Bounds on the magnetization of the extended Hubbard model on the trimerized chain at n = 1

Spin-½ electrons move on an infinite one-dimensional lattice with sites A, B and C in each cell. Each cell's bonds, with the far end's cell offset in brackets, are of two types:
  α (in trimers): A–B, B–C, with t = 1, V = 1.5
  β (between trimers): C–A(1), with t = 0.7, V = 1.05
Each site has two bonds.

  H = Σ_bonds [−t T_ij + V q_i q_j] + Σ_sites (U/2) q_i²,

with T_ij = Σ_σ (c†_iσ c_jσ + h.c.) and q_i = n_i − 1. Here U = 6. There is n = 1 electron per site. Let m be twice the total Sᶻ per site, and e(m) the lowest energy per site at that m. How large can m be in a ground state, with and without a field term −b m?

Bounds are rounded outwards (lower ones down, upper ones up), the lines' intercepts down and trial values Φ up; a tiny safety margin can shift even round values. Percentages come from the printed numbers, and the percentage of saturation is rounded up.

Lower bounds come from Anderson's argument. In a symmetry-averaged state equivalent terms have equal means, so one cell of H − 2bSᶻ has the same mean as any cluster operator h with the same total coefficient for each type of term. That mean is at least the lowest level of h over all particle numbers. The equivalent sites are A ~ C. The coefficients are optimized on the sites B0 C0 A1 B1, and then on B0 C0 A1 B1 C1 A2 B2, there with T_ij and S_i·S_j allowed on further pairs (S_i the spin at i), in 2 s a point. Sites are named by position, so B1 is site B of cell 1. Upper bounds are from matrix-product states of bond dimension up to 56. The gap between the two is given relative to the energy 0.4367 that the lowest trial state gains over uncorrelated sites, filled at random so as to minimize just the on-site terms. These have energy 0.

At m = 1/9, with sites numbered from 1 as listed, the coefficients on four sites, at b = 0.53, round to
  h = −2(T_12 + T_34)/2 − 0.7 T_23 + 6(q_2² + q_3²)/2 + 3(q_1² + q_4²)/2 + 3(q_1 q_2 + q_3 q_4)/2 + 1.05 q_2 q_3 − 2.12(Sᶻ_2 + Sᶻ_3)/2 − 1.06(Sᶻ_1 + Sᶻ_4)/2.
With 0, 1, 2, … electrons the lowest levels are about 13.05, 6.01, 1.03, −0.84, −2.204, −0.84, 1.03, 6.01, 13.05. The proved minimum gives e ≥ [−2.2045 + 0.53 × 1/3]/3 ≥ −0.6760.

At m = 7/9, the coefficients on four sites, at b = 0.81, round to
  h = −2(T_12 + T_34)/2 − 0.7 T_23 + 6(q_2² + q_3²)/2 + 3(q_1² + q_4²)/2 + 3(q_1 q_2 + q_3 q_4)/2 + 1.05 q_2 q_3 − 3.24(Sᶻ_2 + Sᶻ_3)/2 − 1.62(Sᶻ_1 + Sᶻ_4)/2.
The levels are about 13.05, 5.73, 0.51, −1.11, −2.430, −1.11, 0.51, 5.73, 13.05. The proved minimum gives e ≥ [−2.4301 + 0.81 × 7/3]/3 ≥ −0.1801. A separate certificate, not shown, has less rounded coefficients, and its own minimum over all particle numbers gives −0.1796.

The table's other lower bounds, including all those on 7 sites, come from separate certificates that are not shown. Unless stated otherwise, what follows uses the better lower bound in each row. Full polarization is m = 1. Each certificate holds at every m, as a line of slope b below e(m).
m | lower bound, 4 sites | lower bound, 7 sites | upper bound | gap | the better bound's line
0 | −0.7048 | −0.4481 | −0.4367 | 2.6% | −0.4481
1/9 | −0.6760 | −0.4429 | −0.4308 | 2.8% | −0.4536 + 0.096m
1/3 | −0.5194 | −0.3979 | −0.3962 | 0.39% | −0.5429 + 0.435m
5/9 | −0.3592 | −0.2759 | −0.2726 | 0.76% | −0.6032 + 0.589m
2/3 | −0.2694 | −0.2097 | −0.2074 | 0.53% | −0.6111 + 0.602m
7/9 | −0.1796 | −0.1410 | −0.1396 | 0.32% | −0.6342 + 0.634m
The fully polarized state is a single product state, with e(1) = 0 exactly.

Without a field, no line may lie above a trial energy at the ground state's m. Here the state with m = 0 reaches −0.4367, so m ≤ (−0.4367 + 0.4536)/0.096 ≤ 0.18. That is 18% of saturation at most. By convexity and spin reversal e(0) is the minimum, so full polarization costs at least 0.0000 + 0.4367 = 0.4367 and at most 0.0000 + 0.4481 = 0.4481 per site. To beat the state with m = 7/9, saturation needs b ≥ (0.0000 + 0.1396)/(2/9) ≥ 0.628.

In a field, m minimizes e − bm. A line a + sm and a trial value Φ of e − bm then require a + (s − b)m ≤ Φ.
  At b = 0.1 the state with m = 1/9 reaches −0.4419, so m ≤ (−0.4419 + 0.5429)/(0.435 − 0.1) ≤ 0.31.
  At b = 0.3 the state with m = 1/3 reaches −0.4962, so m ≥ (−0.4962 + 0.4536)/(0.096 − 0.3) ≥ 0.20 and m ≤ (−0.4962 + 0.5429)/(0.435 − 0.3) ≤ 0.35.
  At b = 0.4 the state with m = 1/3 reaches −0.5295, so m ≥ (−0.5295 + 0.4536)/(0.096 − 0.4) ≥ 0.24 and m ≤ (−0.5295 + 0.5429)/(0.435 − 0.4) ≤ 0.39.
  At b = 0.5 the state with m = 1/3 reaches −0.5628, so m ≥ (−0.5628 + 0.5429)/(0.435 − 0.5) ≥ 0.30 and m ≤ (−0.5628 + 0.6032)/(0.589 − 0.5) ≤ 0.46.

Convexity also brackets the field that holds a given m between chords (lower limits under 0.01 are left out):
  m = 1/9: b ≤ (−0.3962 + 0.4429)/(2/9) ≤ 0.22
  m = 1/3: b ≥ (−0.3979 + 0.4308)/(2/9) ≥ 0.14 and b ≤ (−0.2726 + 0.3979)/(2/9) ≤ 0.57
  m = 5/9: b ≥ (−0.2759 + 0.3962)/(2/9) ≥ 0.54 and b ≤ (−0.1396 + 0.2759)/(2/9) ≤ 0.62
  m = 2/3: b ≥ (−0.2097 + 0.2726)/(1/9) ≥ 0.56 and b ≤ (0.0000 + 0.2097)/(1/3) ≤ 0.63
  m = 7/9: b ≥ (−0.1410 + 0.2074)/(1/9) ≥ 0.59 and b ≤ (0.0000 + 0.1410)/(2/9) ≤ 0.64